A sum of squares for a compass model on an infinite three-leg ladder

Each site has a spin ½ with Pauli matrices X, Y, Z, and a string is a product of these. H is the sum of h over all shifts of the site numbers by multiples of 3. Enclose the ground-state energy per cell, e₀, for
  (a) h = −X₁X₂ − Z₁Z₄ − Y₂Y₃ − Z₂Z₅ − X₃X₆
  (b) h = −Y₁Y₂ − 2X₁X₄ − X₂X₃ − 2Z₂Z₅ − 2Z₃Z₆
  (c) h = −3Y₁Y₂ − 3X₁X₄ − 4Z₂Z₃ − 4X₂X₅ − X₃X₆

Bounds are rounded outwards (lower ones down, upper ones up). Unless stated otherwise, percentages come from the rounded numbers as printed.

(a) Giving each term its own lowest eigenvalue, e₀ ≥ −5. The aim is to write the energy as a constant plus squares A†A, whose means cannot be negative. H is unchanged by shifts. Average the ground state over them, and write ≃ between operators that then have equal means. In A†A, two strings with real coefficients leave a cross term only if they commute, and a relative factor i reverses that. Take
  A₁ = 10 − 3X₁X₂ − 9Z₂Z₅ − 3X₄X₅ + iX₁Z₂Y₃ − 3iX₂Y₃Z₅
    A₁†A₁ = 209 − 60X₁X₂ − 180Z₂Z₅ − 60X₄X₅ + 18X₁X₂X₄X₅ − 60Y₂Y₃ + 18X₂Y₃X₄Y₅ ≃ 209 − 120X₁X₂ − 180Z₂Z₅ + 18X₁X₂X₄X₅ − 60Y₂Y₃ + 18X₂Y₃X₄Y₅
  A₂ = 3 + X₁X₂ − 9X₄X₅ + iX₂Y₃Z₅ + iX₃Y₅Z₆ − 9iY₄X₅Z₇
    A₂†A₂ = 174 + 6X₁X₂ − 54X₄X₅ − 18X₁X₂X₄X₅ − 18X₂Y₃X₄Y₅ + 18X₃X₄Z₅Z₆ − 162Z₄Z₇ − 2X₂Z₃X₅Z₆ ≃ 174 − 48X₁X₂ − 18X₁X₂X₄X₅ − 18X₂Y₃X₄Y₅ + 18X₃X₄Z₅Z₆ − 162Z₁Z₄ − 2X₂Z₃X₅Z₆
  A₃ = 10 − 9X₃X₆ − 6Y₅Y₆ − iX₄Z₅Y₆
    A₃†A₃ = 218 − 180X₃X₆ − 120Y₅Y₆ − 18X₃X₄Z₅Z₆ − 12X₄X₅ ≃ 218 − 180X₃X₆ − 120Y₂Y₃ − 18X₃X₄Z₅Z₆ − 12X₁X₂
Let W = A₁†A₁ + A₂†A₂ + A₃†A₃, and compare it with the energy term by term:
operator | coefficient in W | in 180h
X₁X₂ | −120 − 48 − 12 = −180 | −180
Z₁Z₄ | −162 | −180
Y₂Y₃ | −60 − 120 = −180 | −180
Z₂Z₅ | −180 | −180
X₃X₆ | −180 | −180
X₁X₂X₄X₅ | 18 − 18 = 0 | 0
X₂Y₃X₄Y₅ | 18 − 18 = 0 | 0
X₃X₄Z₅Z₆ | 18 − 18 = 0 | 0
X₂Z₃X₅Z₆ | −2 | 0
1 | 209 + 174 + 218 = 601 | 0
So 180h ≃ W − 601 − 18Z₁Z₄ + 2X₂Z₃X₅Z₆. As ⟨W⟩ ≥ 0 and no string's mean exceeds 1 in size, e₀ ≥ (−601 − 18 − 2)/180 = −3.45.

For an upper bound, take the state (unnormalized, with Z = 1 on ↑), repeated every three sites:
  7|↑↑↑⟩ − 7|↑↑↓⟩ − |↑↓↑⟩ − |↑↓↓⟩ + |↓↓↑⟩ − |↓↓↓⟩ on sites 1, 2 and 3, with ⟨Z₁⟩ = 49/51, ⟨Z₂⟩ = 47/51, ⟨X₃⟩ = −49/51, ⟨X₁X₂⟩ = ⟨Y₂Y₃⟩ = 14/51
A term's mean is the product of its parts' means in the blocks. This gives ⟨h⟩ = −14/51 − (49/51)·(49/51) − 14/51 − (47/51)·(47/51) − (−49/51)·(−49/51) = −2813/867 ≤ −3.2445.

Hence −3.45 ≤ e₀ ≤ −3.2445, a gap of 6.3% of the trial energy's depth below the spectrum's mean (at 0). A ring of 12 sites gives −3.268 (uncertified). Of the unrounded lower bound's slack in that ring, in shares rounded to add up, the squares in turn hold 23%, 20%, 46%, and the leftover terms 11%.

(b) Term by term, e₀ ≥ −8. Average as before. Take
  A₁ = 1 − 4Y₁Y₂ − 4iZ₁Y₂X₄
    A₁†A₁ = 33 − 8Y₁Y₂ − 32X₁X₄
  A₂ = 4 − Y₁Y₂ − 4Z₂Z₅ + iY₂X₃Z₅
    A₂†A₂ = 34 − 8Y₁Y₂ − 32Z₂Z₅ − 8X₂X₃
  A₃ = 4 − 4Z₃Z₆ + iZ₃X₅Y₆
    A₃†A₃ = 33 − 32Z₃Z₆ − 8X₅X₆ ≃ 33 − 32Z₃Z₆ − 8X₂X₃
Let W = A₁†A₁ + A₂†A₂ + A₃†A₃:
operator | in W | in 16h
Y₁Y₂ | −8 − 8 = −16 | −16
X₁X₄ | −32 | −32
X₂X₃ | −8 − 8 = −16 | −16
Z₂Z₅ | −32 | −32
Z₃Z₆ | −32 | −32
1 | 33 + 34 + 33 = 100 | 0
So 16h ≃ W − 100. As ⟨W⟩ ≥ 0, e₀ ≥ −25/4 = −6.25.

For an upper bound, take the uniform mixture with X₁X₄ = Z₂Z₅ = Z₃Z₆ = 1, repeated every three sites. Only products of the fixed strings have nonzero means, so ⟨Y₁Y₂⟩ = ⟨X₂X₃⟩ = 0. This gives ⟨h⟩ = −2 − 2 − 2 = −6.

Hence −6.25 ≤ e₀ ≤ −6, a gap of 4.2% of the trial energy's depth below the spectrum's mean (at 0). A ring of 12 sites gives −6.128. The squares hold 25%, 50%, 25%.

(c) Term by term, e₀ ≥ −15. Average as before. Take
  A₁ = 3 − 2X₃X₆ − 2Z₅Z₆
    A₁² = 17 − 12X₃X₆ − 12Z₅Z₆ ≃ 17 − 12X₃X₆ − 12Z₂Z₃
  A₂ = 7 − 10X₂X₅ + 3iY₁Z₂X₅ − 6iY₂Z₃X₅ + 2iZ₄Y₅X₇
    A₂†A₂ = 198 − 140X₂X₅ − 60Y₁Y₂ − 120Z₂Z₃ + 40X₂Z₄Z₅X₇
  A₃ = 6Y₄ − 3Y₅ − 2iX₂Z₅ + 6iZ₄X₇
    A₃†A₃ = 85 − 36Y₄Y₅ − 72X₄X₇ − 12X₂X₅ − 24X₂Z₄Z₅X₇ ≃ 85 − 36Y₁Y₂ − 72X₁X₄ − 12X₂X₅ − 24X₂Z₄Z₅X₇
Let W = 10A₁² + 3A₂†A₂ + 5A₃†A₃:
operator | in W | in 120h
Y₁Y₂ | 3·(−60) + 5·(−36) = −360 | −360
X₁X₄ | 5·(−72) = −360 | −360
Z₂Z₃ | 10·(−12) + 3·(−120) = −480 | −480
X₂X₅ | 3·(−140) + 5·(−12) = −480 | −480
X₃X₆ | 10·(−12) = −120 | −120
X₂Z₄Z₅X₇ | 3·40 + 5·(−24) = 0 | 0
1 | 10·17 + 3·198 + 5·85 = 1189 | 0
So 120h ≃ W − 1189. Thus e₀ ≥ −1189/120 ≥ −9.9084.

For an upper bound, take the state, repeated every three sites:
  6|↑↑↑⟩ + 4|↑↑↓⟩ + 3|↑↓↑⟩ + 5|↑↓↓⟩ − 5|↓↑↑⟩ − 3|↓↑↓⟩ − 4|↓↓↑⟩ − 6|↓↓↓⟩ on sites 1, 2 and 3, with ⟨X₁⟩ = −42/43, ⟨X₂⟩ = 38/43, ⟨X₃⟩ = 39/43, ⟨Y₁Y₂⟩ = 9/43, ⟨Z₂Z₃⟩ = 18/43
This gives ⟨h⟩ = −3·(9/43) − 3·(−42/43)·(−42/43) − 4·(18/43) − 4·(38/43)·(38/43) − (39/43)·(39/43) ≤ −9.1108.

Hence −9.9084 ≤ e₀ ≤ −9.1108, a gap of 8.8% of the trial energy's depth below the spectrum's mean (at 0). A ring of 12 sites gives −9.277. The squares hold 22%, 57%, 21%.